Gap of a valence-bond solid of spin 5/2

An infinite chain repeats the sites A, B, of spins 5/2, 5/2. H = Σhᵢ has P(4) + 2P(5) on AB and 2P(3) + P(4) + P(5) on BA, where P(J) projects two neighbours on total spin J. Bound the bulk gap Δ.

All bounds are rounded outwards (lower ones down, upper ones up). The percentage width comes from the printed bounds, as does the factor after “at least”, which is rounded down.

The ground state Ω has n = 2, 3 spin-½ singlets on AB, BA, which caps J at 3, 2, and is unique by the AKLT argument. With x = Sᵢ·Sᵢ₊₁:
AB: J = 0, 1, 2, 3, 4, 5 has x = −35/4, −31/4, −23/4, −11/4, 5/4, 25/4
BA: J = 0, 1, 2, 3, 4, 5 has x = −35/4, −31/4, −23/4, −11/4, 5/4, 25/4, so h = (4x + 35)(4x + 31)(4x + 23)(496x² − 3936x + 5585)/58060800

Upper bounds. The single mode ΣuᵢSᵢᶻΩ is orthogonal to Ω. Sᵢᶻ raises a bond's total spin J by at most 1, so the bond costs K|uᵢ − uᵢ₊₁|², with K the product of the top J's probability, the mean squared matrix element and the first penalty. Correlations are ⟨SᵢᶻSⱼᶻ⟩ = (Sᵢ+1)(Sⱼ+1)/3 times −n/(n+2) for each bond between.
bond | J: probability | squared element | K | −n/(n+2)
AB | 0: 1/8, 1: 63/200, 2: 7/20, 3: 21/100 | 3 → 4: 20/21 | 1/5 | −1/2
BA | 0: 2/9, 1: 7/15, 2: 14/45 | 2 → 3: 27/20 | 21/25 | −3/5
For uᵢ = (−1)ⁱ a cell has energy 104/25 and squared norm 77/3, so Δ ≤ 312/1925. Optimizing a plane wave that alters Ω's matrix-product tensors on 1, 2, 3 sites (17, 98, 486 parameters, 1 s) gives Δ ≤ 0.120, 0.0857, 0.0806 at a phase per cell of 0. On 2 sites, waves with Sᶻ = 0, 1, 2 give 0.0857, 0.0857, 0.221.

On three sites the penalized spins of the two bonds overlap by 6j symbols. The lowest sectors of h₁ + h₂ with several states in which both bonds can be penalized:
sites | total spin | bond spins | overlaps | least nonzero level
ABA | 3/2 | 4 × 3,4 | [[√21/14,1/14]] | 196E³ − 784E² + 937E − 348 = 0, E = 0.7968
ABA | 5/2 | 4,5 × 3,4,5 | [[19√7/84,1/4,√11/84], [5√77/252,√11/84,1/252]] | 0.4112
ABA | 7/2 | 4,5 × 3,4,5 | [[√77/14,1/2,1/7], [√77/21,1/7,1/42]] | 0.1066
ABA | 9/2 | 4,5 × 3,4,5 | [[√35/28,19/28,√91/28], [√65/12,√91/28,1/12]] | 3528E⁴ − 24696E³ + 57445E² − 54188E + 17886 = 0, E = 0.8540
ABA | 11/2 | 4,5 × 3,4,5 | [[−√13/6,1/2,√14/6], [√182/18,√14/6,2/9]] | 324E³ − 2268E² + 4703E − 2809 = 0, E = 1.046
ABA | 13/2 | 4,5 × 4,5 | [[−1/2,√3/2], [√3/2,1/2]] | 2
BAB has the same least levels as ABA.
Over all sectors, listed or not, the nonzero levels are at least 0.1065 on ABA and BAB. As H² ≥ Σ(hᵢ + hᵢ₊₁)² − Σhᵢ², and h² is at most its largest weight times h, H² ≥ γH holds with γ, set by AB, equal to 0.1065 + 0.1065 − 2, which is not positive.

Lower bounds. Let εₘ be the least nonzero level of m consecutive terms with open ends. Terms more than 1 apart commute, so their products are ≥ 0, and ‖h‖ ≤ 2. Squaring the block and adding its translates, as Knabe did, then gives Δ ≥ (mεₘ − 2)/(m − 1), which no length below makes positive. More flexibly, a semidefinite program makes Σᵢⱼhᵢhⱼ/(m − |i − j|) − γΣhᵢ/m + Y⊗1 − 1⊗Y ≥ 0 on the block, where Y acts on the excited states of m − 1 terms, within each total spin. Over all translates Y cancels and only distant products are missing, so H² ≥ γH and Δ ≥ γ.
m | largest matrix | εₘ ≥ | its total spin and sites | unknowns in Y | γ | seconds
2 | 6 | 0.1065 | 7/2, ABA | 5 | fails (≈ −1.1) | 0.04
3 | 24 | 0.0978 | 2, ABAB | 114 | fails (≈ −0.11) | 0.2
4 | 120 | 0.0957 | 7/2, ABABA | 2704 | 0.0587 | 9

What mattered at m = 4. Each version of that inequality is limited by a worst block state (uncertified), whose products at distance 0, 1, … add up to about the best γ, in units of its energy. With Y = 0 it has 17, 33, 33, 17% of its energy on successive terms (averaged over degenerate states), whereas Y forces equal shares, on average over where the block starts.
version | % of its energy in the leading parts of h | products by distance | γ
Y = 0 | AB(4): 54, BA(3): 29, BA(4): 11, AB(5): 5, the rest: 1 | 1.341, −1.788, 0.225, 0.007 | none
no products beyond distance 1 | AB(4): 47, BA(3): 30, BA(4): 12, AB(5): 10, the rest: 1 | 1.396, −1.790 | none
full | AB(4): 60, BA(3): 27, BA(4): 9, AB(5): 4, the rest: <1 | 1.3132, −1.4888, 0.2254, 0.0090 | 0.0587

So 0.0587 ≤ Δ ≤ 0.0806, a width of 27% of the upper bound. The bound from the best explicit u above is too high by a factor of at least 2.0.